Handy–Bessis bounds for the potential −1/r + 0.25r² + 4r³ + r⁶ (two dimensions, ℓ = 0)

A particle in two dimensions has H = ½p² + V(r), with V = −1/r + 0.25r² + 4r³ + r⁶ and ħ = m = 1. Its angular momentum is ℓ = 0. Bound the lowest level of this sector, E₀.

Bounds, including derived ones, are rounded outwards (lower ones down, upper ones up). Widths come from the printed numbers.

The reduced radial function u obeys −0.5u″ + Uu = Eu, with U = −0.125r⁻² − r⁻¹ + 0.25r² + 4r³ + r⁶, and vanishes at the origin like √r. The lowest state has no node, so μₜ = ∫rᵗ Gu dr, with G = √r, are the moments of a positive measure. For a test function Gh, (H − E)Gh = GR with
  R = −0.5h″ − 0.5r⁻¹h′ + (r⁶ + 4r³ + 0.25r² − r⁻¹ − E)h.
At E = E₀, ∫GRu dr = 0. Taking h = rᵗ gives
  μₜ₊₆ + 4μₜ₊₃ + 0.25μₜ₊₂ − Eμₜ − μₜ₋₁ − 0.5t²μₜ₋₂ = 0
With μ₀ = 1, in terms of E, μ₁, μ₋₁, μ₂, μ₃, μ₄ and μ₅,
  μ₆ = E + μ₋₁ − 0.25μ₂ − 4μ₃
  μ₇ = 1 + Eμ₁ + 0.5μ₋₁ − 0.25μ₃ − 4μ₄
  μ₈ = 2 + μ₁ + Eμ₂ − 0.25μ₄ − 4μ₅
  μ₉ = −4E + 4.5μ₁ − 4μ₋₁ + 2μ₂ + 16μ₃ + Eμ₃ − 0.25μ₅

Their Hankel matrix must be positive, also when weighted by r⁻¹. For instance,
  μ₄μ₆ − μ₅² = Eμ₄ − 0.25μ₂μ₄ − 4μ₃μ₄ + μ₄μ₋₁ − μ₅² ≥ 0
  μ₅μ₇ − μ₆² = (−16E² + 8Eμ₂ + 128Eμ₃ + 16μ₅ − 32Eμ₋₁ + 16Eμ₁μ₅ − μ₂² − 32μ₂μ₃ + 8μ₂μ₋₁ − 256μ₃² − 4μ₃μ₅ + 128μ₃μ₋₁ − 64μ₄μ₅ + 8μ₅μ₋₁ − 16μ₋₁²)/16 ≥ 0
Where that fails, some h has R > 0, which the integral above forbids at E₀. At E = −6,
  h = r² − r + 0.48
  h′ = 2r − 1
  h″ = 2
  R = r⁸ − r⁷ + 0.48r⁶ + 4r⁵ − 3.75r⁴ + 1.67r³ + 6.12r² − 7r + 1.88 + 0.02r⁻¹
R is positive for r > 0, with minimum 0.050 at r ≈ 0.517. As h > 0 too, the local energy E + R/h exceeds E, and E₀ > −6 (Barta).
At E = −1.44,
  h = r⁴ − 7r³ + 21r² − 28.3r + 14.13
  h′ = 4r³ − 21r² + 42r − 28.3
  h″ = 12r² − 42r + 42
  R = r¹⁰ − 7r⁹ + 21r⁸ − 24.3r⁷ − 13.62r⁶ + 82.25r⁵ − 106.51r⁴ + 38.365r³ + 32.7725r² − 30.252r + 6.6472 + 0.02r⁻¹
R is positive for r > 0, with minimum 0.13 at r ≈ 0.520. Also h > 0, so E₀ > −1.44.
At E = −1.1,
  h = r⁴ + 200r³ − 900r² + 1380r − 718
  h′ = 4r³ + 600r² − 1800r + 1380
  h″ = 12r² + 1200r − 1800
  R = r¹⁰ + 200r⁹ − 900r⁸ + 1384r⁷ + 82.25r⁶ − 3550r⁵ + 5296.1r⁴ − 2308r³ − 1377.5r² + 1518r − 369.8 + 28r⁻¹
R is positive for r > 0, with minimum 3.1 at r ≈ 0.947. Here h changes sign at r ≈ 1.35. Kept only where h < 0, so that hR < 0, the test function is a trial state of energy below E, so E₀ < −1.1.
The table has the best bounds found as more moments are used, each with an exactly checked h. Diagonalization guides the search for E. The interval's width is relative to the first excitation energy in this sector, E₁ − E₀ ≈ 8.63.

moments up to | matrix size | E₀ | width | seconds
r⁶ | 4 | none | — | 0.01
r⁸ | 5 | ≥ −4.7 | — | 0.03
r¹⁰ | 6 | [−1.39, −1.13] | 0.030 | 0.03
r¹² | 7 | [−1.251, −1.201] | 0.0058 | 0.04
r¹⁴ | 8 | [−1.2498, −1.24486] | 5.7×10⁻⁴ | 0.04
r¹⁶ | 9 | [−1.24529, −1.24494] | 4.1×10⁻⁵ | 0.06
r²⁰ | 11 | [−1.245112, −1.2450994] | 1.5×10⁻⁶ | 0.1
r²⁴ | 13 | [−1.24510370, −1.24510332] | 4.4×10⁻⁸ | 0.1

With moments up to r¹⁰: without the matrix weighted by r⁻¹, only E₀ ≥ −3.6 is found. Any positive factor may multiply both the measure and the test function, which changes the recursion. With moments up to r¹⁰, and factors scaled to the diagonalized state's size:

factor | E₀ | width
exp(−r) | [−1.32, −1.05] | 0.031
exp(−3r) | [−1.41, −1.13] | 0.032
exp(−7r) | [−1.36, −0.1] | 0.15
exp(−r²) | [−1.41, −0.83] | 0.067
exp(−3r²) | [−1.43, −0.84] | 0.068
exp(−7r²) | [−180.2, 0.6] | 21

None of these factors narrows the interval.

Perturbation theory about the Coulomb potential −1.5/r, whose lowest state is √r exp(−3r), multiplies that state by 1 + h₁ + h₂ + …, with
  h₁ = (136080r − 40425r² − 53900r³ − 56385r⁴ − 10584r⁵ − 8820r⁶ − 6480r⁷)/136080
Its partial sums, of the terms as rounded, compare with the best bounds on E₀ as follows.

order | energy term | sum | (sum − nearer bound)/(E₁ − E₀)
0 and 1 | −587/648 ≈ −0.906 | −0.906 | 0.039
2 | ≈ −1.651 | −2.557 | −0.15
3 | ≈ 128.854 | 126.297 | 15

Let E* be the lowest level for ℓ = 1. With test functions r^(3/2) h,
  R = −0.5h″ − 1.5r⁻¹h′ + (r⁶ + 4r³ + 0.25r² − r⁻¹ − E)h
  μₜ₊₆ + 4μₜ₊₃ + 0.25μₜ₊₂ − Eμₜ − μₜ₋₁ − 0.5t(t + 2)μₜ₋₂ = 0
  μ₆ = E + μ₋₁ − 0.25μ₂ − 4μ₃
  μ₇ = 1 + Eμ₁ + 1.5μ₋₁ − 0.25μ₃ − 4μ₄
  μ₈ = 4 + μ₁ + Eμ₂ − 0.25μ₄ − 4μ₅
At E = 4.3,
  h = r⁶ − 4.8r⁵ + 6.6r⁴ + 0.6r³ − 4.55r² − 3.71r + 5.48
  h′ = 6r⁵ − 24r⁴ + 26.4r³ + 1.8r² − 9.1r − 3.71
  h″ = 30r⁴ − 96r³ + 79.2r² + 3.6r − 9.1
  R = r¹² − 4.8r¹¹ + 6.6r¹⁰ + 4.6r⁹ − 23.5r⁸ + 21.49r⁷ + 5.23r⁶ + 1.59r⁵ − 63.5575r⁴ + 95.8125r³ − 58.865r² + 16.003r − 1.654 + 0.085r⁻¹
R is positive for r > 0, with minimum 0.0021 at r ≈ 0.599. Also h > 0, so E* > 4.3.
At E = 4.8,
  h = r⁴ − 3.7r³ + 3.6r² + 0.9r − 1.98
  h′ = 4r³ − 11.1r² + 7.2r + 0.9
  h″ = 12r² − 22.2r + 7.2
  R = r¹⁰ − 3.7r⁹ + 3.6r⁸ + 4.9r⁷ − 16.53r⁶ + 13.475r⁵ − 0.3r⁴ + 9.065r³ − 26.075r² + 19.83r − 5.796 + 0.63r⁻¹
R is positive for r > 0, with minimum 0.0072 at r ≈ 0.832. Here h changes sign at r ≈ 1.30, so E* < 4.8.
Moments up to r²⁴ put E* in [4.3529802, 4.3529828], and E* − E₀ in [5.59808352, 5.59808650].